Building Bazley's bound for ¹Σ⁺, ³Σ⁺ and ³Π in LiHe₂H⁶⁺ (line with spacings R, 2R and R, R = 1.25 bohr)

Two electrons move in the continuum around fixed nuclei: He(1), Li, He(2) and H lie on a line in that order, with spacings R, 2R and R, where R = 1.25. In atomic units Ĥ = h₁ + h₂ + 1/r₁₂, with h = −∇²/2 − 2/r_He(1) − 3/r_Li − 2/r_He(2) − 1/r_H. Energies omit the nuclear repulsion, 2/1.25 + 6/1.25 + 6/2.5 + 3/3.75 + 4/3.75 + 2/5 ≈ 11.067. The point group is C∞v, of whose rotations about the z axis only multiples of 45° are used to sort the states. In each of the sectors ¹Σ⁺ (totally symmetric), ³Σ⁺ and ³Π (transforming like x), the levels are E₀ ≤ E₁ ≤ …, with each multiplet counted once. Which configurations carry the lower bound on E₀?

Bounds are rounded outwards (lower ones down, upper ones up), and M's diagonal is rounded up with a margin. Gaps and percentages come from the printed numbers.

The states of h below −1.82 are counted by the eigenvalues above 1 of its Birman–Schwinger kernel. Expanding that in 1540 Sturmians, with a bound on the rest, shows that eigenvalue number 19 is at most 0.966, so there are only 18: 8×σ + 4×π + δ. Gaussian orbitals |i⟩ approximate those, and 5×σ + 3×π more, marked °, allow for correlation. Bounds on their residuals prove h ≥ Σ eᵢ|i⟩⟨i| − 1.82(1 − P), where P projects on all 29. These are the main ones used below, with their radius about the centre of charge, their mean inverse distance from each kind of centre (which shows where they sit) and their e:

orbital | √⟨r²⟩ | ⟨1/r_He(1)⟩ | ⟨1/r_Li⟩ | ⟨1/r_He(2)⟩ | ⟨1/r_H⟩ | e
1σ | 1.05 | 0.88 | 2.93 | 0.39 | 0.26 | −7.214
2σ | 1.99 | 2.06 | 1.02 | 0.32 | 0.22 | −4.828
3σ | 1.90 | 0.32 | 0.43 | 1.97 | 0.80 | −4.533
1π | 1.69 | 0.69 | 0.92 | 0.37 | 0.25 | −3.352
4σ | 1.7 | 0.45 | 0.84 | 0.67 | 0.51 | −3.248
5σ | 2.5 | 0.46 | 0.52 | 0.60 | 0.73 | −2.665
2π | 2.2 | 0.41 | 0.47 | 0.62 | 0.43 | −2.583
7σ | 3.0 | 0.63 | 0.50 | 0.37 | 0.26 | −2.224
3π | 2.7 | 0.52 | 0.52 | 0.44 | 0.37 | −2.141
8σ | 3.0 | 0.38 | 0.52 | 0.42 | 0.42 | −2.001
4π | 3.0 | 0.39 | 0.47 | 0.35 | 0.29 | −1.891
5π° | 2.4 | 0.32 | 0.48 | 0.97 | 0.52 | −1.387
10σ° | 2.4 | 1.47 | 0.86 | 0.42 | 0.26 | −1.214
7π° | 2.2 | 0.61 | 1.23 | 0.41 | 0.27 | −0.710
13σ° | 2.1 | 0.84 | 2.24 | 0.59 | 0.34 | −0.481

Without repulsion a configuration has its bare energy, the sum of its e. A state with an electron outside P is only known to lie above −7.214 − 1.82 = −9.034, a ceiling on every bound from these orbitals. Bazley's projection restores part of the repulsion: by Cauchy–Schwarz, 1/r₁₂ is at least the operator that is (Q r₁₂ Q)⁻¹ on a set Q of configurations and 0 elsewhere, so that replacement lowers every level. A bound is set either by an eigenvalue of the matrix inside Q or by something left outside. Q starts from the lowest configuration. Each later step adds the lowest one outside if that holds the bound down, and otherwise the one that gains most at that step. The first few give a certificate: with their bare energies D on a diagonal and a rounded matrix M ≥ Q r₁₂ Q, completing squares in D + M⁻¹ − x leaves as many negative ones as there are eigenvalues below x. That is done with the exact M⁻¹ and shown rounded, without terms under 0.0005, and rounding M and x can leave it a little below the table's row for the same configurations. The conclusions use each table's last row, and not these short certificates.

¹Σ⁺ has 13·14/2 (σ⊗σ) + 7·8/2 (π⊗π) + 1·2/2 (δ⊗δ) = 120 configurations. From above, 256 correlated Gaussians give −12.7740, which leaves 1.6540 to recover from bare (1σ)².

added to Q | its bare energy | bound set by | E₀ ≥ | recovered
(1σ)² | −7.214 − 7.214 = −14.428 | Q's matrix | −13.101 | 80.2%
1σ 4σ | −7.214 − 3.248 = −10.462 | Q's matrix | −13.074 | 81.9%
1σ 2σ | −7.214 − 4.828 = −12.042 | Q's matrix | −13.055 | 83.0%
1σ 13σ° | −7.214 − 0.481 = −7.695 | Q's matrix | −13.039 | 84.0%
1σ 8σ | −7.214 − 2.001 = −9.215 | Q's matrix | −13.020 | 85.1%
1σ 5σ | −7.214 − 2.665 = −9.879 | Q's matrix | −13.008 | 85.9%
1σ 10σ° | −7.214 − 1.214 = −8.428 | Q's matrix | −12.997 | 86.5%
all 120 |  | Q's matrix | −12.899 | 92.4%

For the first three, with x = −13.057:

rows of M | rows of M⁻¹, to four decimals | diagonal of D + M⁻¹ − x
0.754  −0.183  −0.162 | 1.3935  0.1255  0.1712 | 0.0225
−0.183  1.902  0.095 | 0.1255  0.5391  −0.0247 | 3.1341
−0.162  0.095  1.249 | 0.1712  −0.0247  0.8247 | 1.8397

The quadratic form is about 3.134(v₂ + 0.040v₁ − 0.008v₃)² + 1.840(v₃ + 0.094v₁)² + 0.0014v₁². Outside Q nothing is below 1σ 3σ at −11.747, so E₀ ≥ −13.057, against the table's −13.055.

³Σ⁺ has 13·12/2 (σ⊗σ) + 7·6/2 (π⊗π) = 99 configurations. From above, 256 correlated Gaussians give −11.3689, which leaves 0.6731 to recover from bare 1σ 2σ.

added to Q | its bare energy | bound set by | E₀ ≥ | recovered
1σ 2σ | −7.214 − 4.828 = −12.042 | 1σ 3σ | −11.747 | 43.8%
1σ 3σ | −7.214 − 4.533 = −11.747 | Q's matrix | −11.398 | 95.7%
1σ 4σ | −7.214 − 3.248 = −10.462 | Q's matrix | −11.392 | 96.6%
2σ 3σ | −4.828 − 4.533 = −9.361 | Q's matrix | −11.389 | 97.0%
1σ 7σ | −7.214 − 2.224 = −9.438 | Q's matrix | −11.386 | 97.5%
2σ 4σ | −4.828 − 3.248 = −8.076 | Q's matrix | −11.385 | 97.6%
1σ 5σ | −7.214 − 2.665 = −9.879 | Q's matrix | −11.383 | 97.9%
all 99 |  | Q's matrix | −11.374 | 99.2%

For the first three, with x = −11.393:

rows of M | rows of M⁻¹, to four decimals | diagonal of D + M⁻¹ − x
1.431  −0.157  0.063 | 0.7038  0.0394  −0.0152 | 0.0548
−0.157  2.658  −0.371 | 0.0394  0.3887  0.0727 | 0.0347
0.063  −0.371  1.950 | −0.0152  0.0727  0.5271 | 1.4581

The quadratic form is about 1.458(v₃ − 0.010v₁ + 0.050v₂)² + 0.0547(v₁ + 0.736v₂)² + 0.0015v₂². Outside Q nothing is below 1σ 5σ at −9.879, so E₀ ≥ −11.393, against the table's −11.392. Ignoring everything outside Q, 1σ 2σ alone, with its own ⟨r₁₂⟩, would give the false −12.042 + 1/1.429 ≈ −11.342.

³Π has 13·7 (σ⊗π) + 7·1 (π⊗δ) = 98 configurations. From above, 256 correlated Gaussians give −9.8161, which leaves 0.7499 to recover from bare 1σ 1π.

added to Q | its bare energy | bound set by | E₀ ≥ | recovered
1σ 1π | −7.214 − 3.352 = −10.566 | Q's matrix | −9.894 | 89.6%
1σ 4π | −7.214 − 1.891 = −9.105 | Q's matrix | −9.882 | 91.2%
1σ 7π° | −7.214 − 0.710 = −7.924 | Q's matrix | −9.872 | 92.5%
1σ 3π | −7.214 − 2.141 = −9.355 | Q's matrix | −9.865 | 93.5%
1π 4σ | −3.352 − 3.248 = −6.600 | Q's matrix | −9.861 | 94.0%
1π 5σ | −3.352 − 2.665 = −6.017 | Q's matrix | −9.859 | 94.3%
1σ 5π° | −7.214 − 1.387 = −8.601 | Q's matrix | −9.857 | 94.5%
all 98 |  | Q's matrix | −9.833 | 97.7%

For the first three, with x = −9.873:

rows of M | rows of M⁻¹, to four decimals | diagonal of D + M⁻¹ − x
1.487  −0.319  −0.167 | 0.7068  0.1047  0.1051 | 0.0138
−0.319  2.864  −0.708 | 0.1047  0.4016  0.1650 | 1.1696
−0.167  −0.708  1.829 | 0.1051  0.1650  0.6202 | 2.5692

The quadratic form is about 2.569(v₃ + 0.041v₁ + 0.064v₂)² + 1.159(v₂ + 0.085v₁)² + 0.0012v₁². Outside Q nothing is below 1σ 2π at −9.797, so E₀ ≥ −9.873, against the table's −9.872.

Taking out of the full Q every configuration with an orbital of one symmetry lowers the bounds by:

orbitals | ¹Σ⁺ | ³Σ⁺ | ³Π
σ | 1.529 (to bare (1σ)²) | 0.668 (to bare 1σ 2σ) | 0.733 (to bare 1σ 1π)
π | 0.034 | 0.001 | 0.733 (to bare 1σ 1π)
δ | under 0.001 | unused | 0.003

The full bounds took 32 s. In the vector that attains each (uncertified), the slack comes from the projected repulsion and from replacing h by e. Those two parts reach from the unrounded bound up to that vector's own true energy, and so need not add up to the gap to the Gaussians' upper bound. That gap is also given relative to the ionization energy (the ion's ground energy, from a separate trial function, less this level's upper bound: −7.213 + 12.774 = 5.561 for ¹Σ⁺, −7.213 + 11.368 = 4.155 for ³Σ⁺, −7.213 + 9.816 = 2.603 for ³Π).

sector | leading weights | true − projected repulsion | ⟨h₁ + h₂⟩ − bare | gap
¹Σ⁺ | (1σ)² 0.972, 1σ 2σ 0.015, 1σ 4σ 0.0054 | 1.5706 − 1.4335 = 0.1371 | 0.0066 | 0.1250 (2.2%)
³Σ⁺ | 1σ 3σ 0.802, 1σ 2σ 0.193, 1σ 4σ 0.0026 | 0.4269 − 0.4242 = 0.0027 | 0.0024 | 0.0051 (0.12%)
³Π | 1σ 1π 0.966, 1σ 2π 0.012, 1σ 4π 0.0093 | 0.7053 − 0.6899 = 0.0154 | 0.0048 | 0.0169 (0.65%)